An electron in a disc with a magnetic field and a flux line: hypervirial bounds

In effective atomic units, H = ½(−i∇ + A)² acts in the 2D continuum region r < 1, with ψ = 0 at r = 1. The vector potential A_φ = 2r + 0.5/r describes a uniform field B = 4 and a line of 0.5 flux quanta at the centre. States go as e^(imφ). The wave function is regular at r = 0. Use moments of the density to locate E, the lowest level with m = 0, and its force on the wall at r = R = 1, meaning −∂E/∂R at fixed potential. Levels are counted within that sector.

Bounds, including intermediate ones, are rounded outwards (lower ones down, upper ones up), and the e at which the search starts is rounded down. Gaps come from the printed numbers.

Here ½(m/r + A_φ)² = 0.125/r² + 1 + 2r², so the kinetic energy has angular momentum 1/2. With r = x and e = 2E, u = √r × (radial function) obeys −u″ + Qu = eu, where Q = 2 + 4x². Let ∫u² dx = 1 and w = u′(1)². For g(0) = 0, the commutator with g∂ + ∂g gives ⟨Dg⟩ = g(1)w, where Dg = ½g‴ + 2(e − Q)g′ − Q′g. So
  g = x: w = 2e − 4 − 16⟨x²⟩
  g = x²: w = 4e⟨x⟩ − 8⟨x⟩ − 24⟨x³⟩
  g = x³: w = 6e⟨x²⟩ + 3 − 12⟨x²⟩ − 32⟨x⁴⟩
  g = x⁴: w = 8e⟨x³⟩ + 12⟨x⟩ − 16⟨x³⟩ − 40⟨x⁵⟩
  g = x⁵: w = 10e⟨x⁴⟩ + 30⟨x²⟩ − 20⟨x⁴⟩ − 48⟨x⁶⟩
  g = x⁶: w = 12e⟨x⁵⟩ + 60⟨x³⟩ − 24⟨x⁵⟩ − 56⟨x⁷⟩
  g = x⁷: w = 14e⟨x⁶⟩ + 105⟨x⁴⟩ − 28⟨x⁶⟩ − 64⟨x⁸⟩
If Dg > 0 inside and g(1) ≤ 0, the two sides have opposite signs, so no level has that e. Dg is linear in e, so checking two energies excludes all between. The windows below are placed knowing the levels, from local-energy bounds.

Since 1 + 2r² ≥ 1, and the lowest level without it is at least 4.934, E ≥ 5.934. The search therefore starts at e = 11.

g = 4x − 2x² − 11x³ − 46x⁴ + 149x⁵ − 134x⁶ + 40x⁷ has g(1) = 0 and
  Dg = e(8 − 8x − 66x² − 368x³ + 1490x⁴ − 1608x⁵ + 560x⁶) − 49 − 536x + 4538x² − 7256x³ + 1572x⁴ + 5056x⁵ − 8272x⁶ + 7504x⁷ − 2560x⁸.
At e = 11 that is 39 − 624x + 3812x² − 11304x³ + 17962x⁴ − 12632x⁵ − 2112x⁶ + 7504x⁷ − 2560x⁸, which stays above 0.34 on 0 < x < 1, coming closest near x = 0.79.
At e = 12.5 that is 51 − 636x + 3713x² − 11856x³ + 20197x⁴ − 15044x⁵ − 1272x⁶ + 7504x⁷ − 2560x⁸, which stays above 0.074 on 0 < x < 1, coming closest near x = 0.46.
This excludes 11 ≤ e ≤ 12.5.

g = −5x² + 9x³ + 32x⁴ − 96x⁵ + 85x⁶ − 25x⁷ has g(1) = 0 and
  Dg = e(−20x + 54x² + 256x³ − 960x⁴ + 1020x⁵ − 350x⁶) + 27 + 424x − 2988x² + 4708x³ − 993x⁴ − 3320x⁵ + 5308x⁶ − 4760x⁷ + 1600x⁸.
At e = 20 that is 27 + 24x − 1908x² + 9828x³ − 20193x⁴ + 17080x⁵ − 1692x⁶ − 4760x⁷ + 1600x⁸, which stays above 2.7 on 0 < x < 1, coming closest near x = 0.65.
At e = 26 that is 27 − 96x − 1584x² + 11364x³ − 25953x⁴ + 23200x⁵ − 3792x⁶ − 4760x⁷ + 1600x⁸, which stays above 0.81 on 0 < x < 1, coming closest near x = 0.21.
This excludes 20 ≤ e ≤ 26.

Local-energy bounds show that the lowest level is the only one between e = 12.5 and 20, with the next Δ ≈ 29.8 higher. For each degree of g, linear programs extend chains of excluded windows inwards from those two values until the steps become small, each aimed part of the way to the known level and checked exactly. On what is left, any g with g(1) = 1 puts w between the extremes of Dg.
degree | new windows | e ≥ | e ≤ | gap/Δ | w ≥ | w ≤ | seconds
4 | 0 | 12.5 | 20.0 | 0.25 | 16 | 32 | 0.06
6 | 10 | 12.5 | 15.7 | 0.11 | 16.6 | 22.7 | 0.2
8 | 15 | 12.89 | 13.14 | 0.0084 | 17.42 | 17.88 | 0.4
10 | 17 | 12.9774 | 12.9868 | 3.2e-4 | 17.573 | 17.591 | 0.5
12 | 12 | 12.98247 | 12.98279 | 1.1e-5 | 17.58293 | 17.58350 | 0.5
The best of these give 6.49123 ≤ E ≤ 6.49140, and the force w/(2R³) = w/2 lies between 8.79146 and 8.79175.

The eigenfunction has e ≈ 12.98, ⟨x⟩ ≈ 0.4913 and ⟨x²⟩ ≈ 0.2739 (uncertified), so the first relation reads w ≈ 25.96 − 4.00 − 4.38 ≈ 17.6.